Ground-state bootstrap of a tetrahedron of double wells

On the whole of ℝ⁴, with ħ = 1, H = ½(p_x² + p_y² + p_z² + p_w²) + V and
  V = −0.5(x² + y² + z² + w²) + 0.25(x⁴ + y⁴ + z⁴ + w⁴) + 0.5[(x − y)⁴ + (x − z)⁴ + (y − z)⁴] + 0.25[(x − w)² + (y − w)² + (z − w)²].
Bound the ground energy E₀ on both sides.

Bounds, including derived ones, are rounded outwards (lower ones down, upper ones up). Widths and growth factors come from the printed numbers, and keep two significant digits.

Expanded, V = 1.25x⁴ − 2x³y − 2x³z + 3x²y² + 3x²z² − 2xy³ − 2xz³ + 1.25y⁴ − 2y³z + 3y²z² − 2yz³ + 1.25z⁴ + 0.25w⁴ − 0.25x² − 0.5xw − 0.25y² − 0.5yw − 0.25z² − 0.5zw + 0.25w². The ground state is invariant under (x, y, z, w) → (−x, −y, −z, −w), (y, z) → (z, y) and (x, y) → (y, x). The partial derivatives of V are
  V_x = 5x³ − 6x²y − 6x²z + 6xy² + 6xz² − 2y³ − 2z³ − 0.5x − 0.5w
  V_y = −2x³ + 6x²y − 6xy² + 5y³ − 6y²z + 6yz² − 2z³ − 0.5y − 0.5w
  V_z = −2x³ + 6x²z − 6xz² − 2y³ + 6y²z − 6yz² + 5z³ − 0.5z − 0.5w
  V_w = w³ − 0.5x − 0.5y − 0.5z + 0.5w
Stationarity, ⟨[H, O]⟩ = 0, gives
  O = xp_x: ⟨p_x²⟩ = 5⟨x⁴⟩ − 6⟨x³y⟩ − 6⟨x³z⟩ + 6⟨x²y²⟩ + 6⟨x²z²⟩ − 2⟨xy³⟩ − 2⟨xz³⟩ − 0.5⟨x²⟩ − 0.5⟨xw⟩
  O = wp_w: ⟨p_w²⟩ = ⟨w⁴⟩ − 0.5⟨xw⟩ − 0.5⟨yw⟩ − 0.5⟨zw⟩ + 0.5⟨w²⟩
  O = xp_w − wp_x: −5⟨x³w⟩ + 6⟨x²yw⟩ + 6⟨x²zw⟩ − 6⟨xy²w⟩ − 6⟨xz²w⟩ + ⟨xw³⟩ + 2⟨y³w⟩ + 2⟨z³w⟩ − 0.5⟨x²⟩ − 0.5⟨xy⟩ − 0.5⟨xz⟩ + ⟨xw⟩ + 0.5⟨w²⟩ = 0
  O = yp_w − wp_y: 2⟨x³w⟩ − 6⟨x²yw⟩ + 6⟨xy²w⟩ − 5⟨y³w⟩ + 6⟨y²zw⟩ − 6⟨yz²w⟩ + ⟨yw³⟩ + 2⟨z³w⟩ − 0.5⟨xy⟩ − 0.5⟨y²⟩ − 0.5⟨yz⟩ + ⟨yw⟩ + 0.5⟨w²⟩ = 0
  O = zp_w − wp_z: 2⟨x³w⟩ − 6⟨x²zw⟩ + 6⟨xz²w⟩ + 2⟨y³w⟩ − 6⟨y²zw⟩ + 6⟨yz²w⟩ − 5⟨z³w⟩ + ⟨zw³⟩ − 0.5⟨xz⟩ − 0.5⟨yz⟩ − 0.5⟨z²⟩ + ⟨zw⟩ + 0.5⟨w²⟩ = 0
So E₀ = ⟨ε⟩, with ε = 3.75x⁴ − 6x³y − 6x³z + 9x²y² + 9x²z² − 6xy³ − 6xz³ + 3.75y⁴ − 6y³z + 9y²z² − 6yz³ + 3.75z⁴ + 0.75w⁴ − 0.5x² − xw − 0.5y² − yw − 0.5z² − zw + 0.5w².

Every state has ⟨O†O⟩ ≥ 0, and the ground state also has ⟨O†[H, O]⟩ ≥ 0, as O cannot lower its energy. For O = ∂_x + W, with a polynomial W, these are ⟨P⟩ ≥ 0 and ⟨N⟩ ≥ 0, where
  P = xV_x + W² − W_x, N = ½V_xx − 2WV_x + 0.5|∇W|², and likewise in the other variables.

From below:
  O = ∂_x + 1.7x − 0.6y − 0.6z − 0.3w: P₁ = 5x⁴ − 6x³y − 6x³z + 6x²y² + 6x²z² − 2xy³ − 2xz³ + 2.39x² − 2.04xy − 2.04xz − 1.52xw + 0.36y² + 0.72yz + 0.36yw + 0.36z² + 0.36zw + 0.09w² − 1.7
  O = ∂_y − 0.6x + 1.7y − 0.6z − 0.3w: P₂ = −2x³y + 6x²y² − 6xy³ + 5y⁴ − 6y³z + 6y²z² − 2yz³ + 0.36x² − 2.04xy + 0.72xz + 0.36xw + 2.39y² − 2.04yz − 1.52yw + 0.36z² + 0.36zw + 0.09w² − 1.7
  O = ∂_z − 0.6x − 0.6y + 1.7z − 0.3w: P₃ = −2x³z + 6x²z² − 6xz³ − 2y³z + 6y²z² − 6yz³ + 5z⁴ + 0.36x² + 0.72xy − 2.04xz + 0.36xw + 0.36y² − 2.04yz + 0.36yw + 2.39z² − 1.52zw + 0.09w² − 1.7
  O = ∂_w − 0.3x − 0.3y − 0.3z + 1.1w: P₄ = w⁴ + 0.09x² + 0.18xy + 0.18xz − 1.16xw + 0.09y² + 0.18yz − 1.16yw + 0.09z² − 1.16zw + 1.71w² − 1.1
  ε − 0.5P₁ − 0.5P₂ − 0.5P₃ − 0.5P₄ = 1.25x⁴ − 2x³y − 2x³z + 3x²y² + 3x²z² − 2xy³ − 2xz³ + 1.25y⁴ − 2y³z + 3y²z² − 2yz³ + 1.25z⁴ + 0.25w⁴ − 2.1x² + 1.59xy + 1.59xz − 0.02xw − 2.1y² + 1.59yz − 0.02yw − 2.1z² − 0.02zw − 0.49w² + 3.1
This is 1.6 plus a sum of squares, whose exact Gram matrix has size 11.
Hence E₀ ≥ 1.6.

From above:
  O = ∂_x + 2.7x − 0.3y − 0.3z − 0.1w: N₅ = −27x⁴ + 35.4x³y + 35.4x³z + x³w − 36x²y² − 7.2x²yz − 1.2x²yw − 36x²z² − 1.2x²zw + 14.4xy³ + 3.6xy²z + 1.2xy²w + 3.6xyz² + 14.4xz³ + 1.2xz²w − 1.2y⁴ − 1.2y³z − 0.4y³w − 1.2yz³ − 1.2z⁴ − 0.4z³w + 10.2x² − 6.3xy − 6.3xz + 2.6xw + 3y² − 0.3yw + 3z² − 0.3zw − 0.1w² + 3.49
  O = ∂_y − 0.3x + 2.7y − 0.3z − 0.1w: N₆ = −1.2x⁴ + 14.4x³y − 1.2x³z − 0.4x³w − 36x²y² + 3.6x²yz + 1.2x²yw + 35.4xy³ − 7.2xy²z − 1.2xy²w + 3.6xyz² − 1.2xz³ − 27y⁴ + 35.4y³z + y³w − 36y²z² − 1.2y²zw + 14.4yz³ + 1.2yz²w − 1.2z⁴ − 0.4z³w + 3x² − 6.3xy − 0.3xw + 10.2y² − 6.3yz + 2.6yw + 3z² − 0.3zw − 0.1w² + 3.49
  O = ∂_z − 0.3x − 0.3y + 2.7z − 0.1w: N₇ = −1.2x⁴ − 1.2x³y + 14.4x³z − 0.4x³w + 3.6x²yz − 36x²z² + 1.2x²zw − 1.2xy³ + 3.6xy²z − 7.2xyz² + 35.4xz³ − 1.2xz²w − 1.2y⁴ + 14.4y³z − 0.4y³w − 36y²z² + 1.2y²zw + 35.4yz³ − 1.2yz²w − 27z⁴ + z³w + 3x² − 6.3xz − 0.3xw + 3y² − 6.3yz − 0.3yw + 10.2z² + 2.6zw − 0.1w² + 3.49
  O = ∂_w − 0.1x − 0.1y − 0.1z + 1.6w: N₈ = 0.2xw³ + 0.2yw³ + 0.2zw³ − 3.2w⁴ − 0.1x² − 0.2xy − 0.2xz + 1.7xw − 0.1y² − 0.2yz + 1.7yw − 0.1z² + 1.7zw − 0.1w² + 1.545
  −ε − 0.2N₅ − 0.2N₆ − 0.2N₇ − 0.3N₈ = 2.13x⁴ − 3.72x³y − 3.72x³z − 0.04x³w + 5.4x²y² + 5.4x²z² − 3.72xy³ − 3.72xz³ − 0.06xw³ + 2.13y⁴ − 3.72y³z − 0.04y³w + 5.4y²z² − 3.72yz³ − 0.06yw³ + 2.13z⁴ − 0.04z³w − 0.06zw³ + 0.21w⁴ − 2.71x² + 2.58xy + 2.58xz + 0.09xw − 2.71y² + 2.58yz + 0.09yw − 2.71z² + 0.09zw − 0.41w² − 2.5575
This is −3.78 plus a sum of squares, whose exact Gram matrix has size 11.
Hence E₀ ≤ 3.78.

Give weight 1 to x, y, z and w and weight 2 to each momentum. Both conditions, for all O up to a total weight, and stationarity, for products of two such O, form a semidefinite program in the moments. Its least and greatest ⟨H⟩ bound E₀, and its duals are checked exactly. The width between the bounds is relative to the zero-point energy, E₀ − min V ≈ 3.52.

constraints | free moments | lower | upper | width | seconds
⟨V⟩ with position moments only | 15 | −1.0001 | none | — | 0.05
weight 2, without ⟨O†[H, O]⟩ ≥ 0 | 14 | 1.66 | none | — | 0.07
weight 2 (19 operators) | 14 | 1.66 | 3.37 | 0.49 | 0.1
weight 3 (55 operators) | 42 | 2.502 | 2.67 | 0.048 | 0.6
weight 4 (140 operators) | 101 | 2.51627 | 2.527 | 0.0030 | 8

Trial states give E₀ ≤ 2.95 (Hartree product) and E₀ ≤ 2.51651 (15 oscillator states a variable). The bootstrap's upper bound passes the first at weight 3.

With constraints left out at weight 3, each bound's distance from the opposite end of the best interval, [2.51627, 2.51651], grows by the factor in brackets:

restriction | lower | upper
momenta appear in no product | 2.487 (×2.0) | 3.26 (×4.8)
no O above weight 2 mixes three variables | 2.502 (×1.0) | 2.67 (×1.0)
⟨O†O⟩ only without momenta | 0.48 (×140) | 3.27 (×4.9)
⟨O†O⟩ only to weight 2 | 1.66 (×59) | 3.37 (×5.6)
no O of weight 3 acts on x, y or z | 1.87 (×45) | 3.21 (×4.5)

The same constraints bound other means. The further columns are uncertified.

mean of | certified at weight 3 | a loose optimum at weight 2, without ⟨O†[H, O]⟩ ≥ 0 | Hartree product state
x² | [0.40, 0.58] | 0.8157 | 0.53
w² | [0.46, 0.63] | 0.96 | 0.60
xy | [0.21, 0.40] | 0.59 | 0.32
zw | [0.15, 0.34] | 0.58 | 0.28
x⁴ | [0.48, 0.77] | 0.9402 | 0.62
p_x² | [1.009, 1.104] | 0.84 | 1.21

The loose optimum has ⟨x⁴⟩/⟨x²⟩² = 1.41, while the true ratio is in [1.4, 4.9]. The variance of x is at least 0.4, so the dipole sum rule makes its polarizability at least 4 × 0.4² ≥ 0.640. The harmonic approximation min V + ½Σω, with min V ≈ −1 and ω ≈ 1.41, 1.58, 1.58, 2, gives 2.285, which is provably too low.